Lowest energy at 10 flux quanta per cell in a hexagonal lattice with plane group p6

A spinless charge in the infinite plane has H = (−i∇ − A)² + V, with

V = 0.2 C₁ − 0.2 C₂
C₁ = cos 2x + cos 2y + cos(2x − 2y)
C₂ = cos(3x − y) + cos(2x − 3y) + cos(x + 2y)

The coordinates are the phases bᵢ·r of the cell's reciprocal basis, so ∇² = ∂x² + ∂x∂y + ∂y², with energies in units of ħ²b₁²/2m. Reciprocal vectors G = (h, j) have integer entries, and |G|² = h² + hj + j². Lengths are in units of 1/b₁. The field B = curl A is uniform, and B times the cell's area is 2π × 10. Bound the bottom E₀ of the spectrum.

Bounds are rounded outwards (lower ones down, upper ones up) unless marked ≈, and the factors exp(−X/2) and √(1 − exp(−X)) below are rounded up. Percentages come from the printed numbers.

The cell's area is 4π²/√0.75, so B ≈ 1.3783222, and without V the Landau levels are (2n + 1)B. Term by term V ≥ −(0.2×3 + 0.2×3) = −1.2, and subdividing the cell proves V ≥ v = −0.75. Hence E₀ ≥ B + v ≥ 0.628. By the diamagnetic inequality, E₀ is also at least its value with no field, which plane waves put above −0.024. To mix the two, let K = (−i∇ − A)² ≥ B and write H = 0.9K + (0.1K + V). The bracket is at least the bottom of −0.1∇² + V, which plane waves put above −0.200. So E₀ ≥ 0.9B − 0.200 ≥ 1.040, better than either.

Let P project on the lowest Landau level. It turns a wave exp(iG·r) into exp(−X/2) times a unitary, with X = |G|²/2B. These are the waves of V and V²:

wave | G² | sum of coefficients' sizes ≤ | X | exp(−X/2) ≤
C₁ | 4 | 3 | 1.451 | 0.485
C₂ | 7 | 3 | 2.54 | 0.281
C₃ = cos x + cos y + cos(x − y) | 1 | 3 | 0.363 | 0.835
C₄ = cos(2x − y) + cos(x − 2y) + cos(x + y) | 3 | 3 | 1.088 | 0.581
C₅ = cos 3x + cos 3y + cos(3x − 3y) | 9 | 3 | 3.26 | 0.196
C₆ = cos(4x − 2y) + cos(2x − 4y) + cos(2x + 2y) | 12 | 3 | 4.35 | 0.114
C₇ = cos(4x − 3y) + cos(3x + y) + cos(x − 4y) | 13 | 3 | 4.72 | 0.095
C₈ = cos 4x + cos 4y + cos(4x − 4y) | 16 | 3 | 5.804 | 0.055
C₉ = cos(5x − 3y) + cos(3x + 2y) + cos(2x − 5y) | 19 | 3 | 6.89 | 0.032
C₁₀ = cos(5x − y) + cos(4x − 5y) + cos(x + 4y) | 21 | 3 | 7.62 | 0.023
C₁₁ = cos(5x − 4y) + cos(4x + y) + cos(x − 5y) | 21 | 3 | 7.62 | 0.023
C₁₂ = cos(6x − 2y) + cos(4x − 6y) + cos(2x + 4y) | 28 | 3 | 10.2 | 0.007

So ‖PVP‖ ≤ 0.6×0.485 + 0.6×0.281 = 0.4596. Each wave leaks out of the level with amplitude √(1 − exp(−X)), so the squared coupling to higher levels is at most (0.6×0.876 + 0.6×0.96)² ≤ 1.214. It's also at most ‖PV²P‖, and
V² = 0.12 + 0.04 C₁ + 0.04 C₂ − 0.04 C₃ − 0.04 C₄ − 0.04 C₅ + 0.04 C₆ − 0.04 C₇ + 0.02 C₈ − 0.04 C₉ − 0.04 C₁₀ + 0.04 C₁₁ + 0.02 C₁₂
makes that at most 0.12 + 0.12×0.485 + 0.12×0.281 + 0.12×0.835 + 0.12×0.581 + 0.12×0.196 + 0.12×0.114 + 0.12×0.095 + 0.06×0.055 + 0.12×0.032 + 0.12×0.023 + 0.12×0.023 + 0.06×0.007 ≤ 0.444. The two blocks of H are at least B − 0.4596 ≥ 0.9187 and 3B + v ≥ 3.3849. The 2×2 matrix with that diagonal and squared coupling 0.444 gives E₀ ≥ 0.750, which is no improvement. From above, the level's Gaussian state damps each wave by exp(−X). Centred at (1/3, 5/6)π, where C₁ ≈ −1.00 and C₂ ≈ 2.73, it gives E₀ ≤ 1.289.

The unitaries for (1, 0) and (0, 1) commute up to exp(±2πi × 1/10), so they reduce to 10×10 clock and shift matrices, times phases exp(iθ₁) and exp(iθ₂). Now let P keep N levels. At each θ, Ritz's method gives an upper bound. Any E < (2N + 1)B + v is a lower one if no eigenvalue falls below it on subtracting [PV²P − (PVP)²]/[(2N + 1)B + v − E] (Schur). The best state's energy is stationary in θ, so a grid of half-spacing δ misses it by at most ½Σ|V(G)|(|h| + |j|)²δ² ≈ 7.40δ², an allowance that the lower bounds include.

N | (2N + 1)B + v | E₀ ≥ | E₀ ≤ | width/(B − E₀) | allowance for θ | time
1 | 3.38 | 1.159 | 1.200 | 21% | 0.00025 | 0.97 s
2 | 6.14 | 1.181 | 1.199 | 9.4% | 0.00025 | 3.0 s
4 | 11.65 | 1.1866 | 1.1886 | 1.0% | 2.8×10⁻⁵ | 7.6 s
8 | 22.68 | 1.186922 | 1.186985 | 0.033% | 2.8×10⁻⁵ | 25 s
14 | 39.22 | 1.186924 | 1.186953 | 0.015% | 2.8×10⁻⁵ | 56 s

So 1.186924 ≤ E₀ ≤ 1.186953, and the lattice lowers the energy by between 0.191369 and 0.191399. The lowest level's upper bound alone finds 93% of the proved 0.191369. At other fields:

flux quanta | B | E₀ | B − E₀
0 | 0 | [−0.024, −0.023] | [0.023, 0.024]
5 | 0.6892 | [0.559, 0.560] | [0.129, 0.131]
10 | 1.3783222 | [1.186924, 1.186953] | [0.191369, 0.191399]
20 | 2.7566 | [2.463, 2.464] | [0.292, 0.294]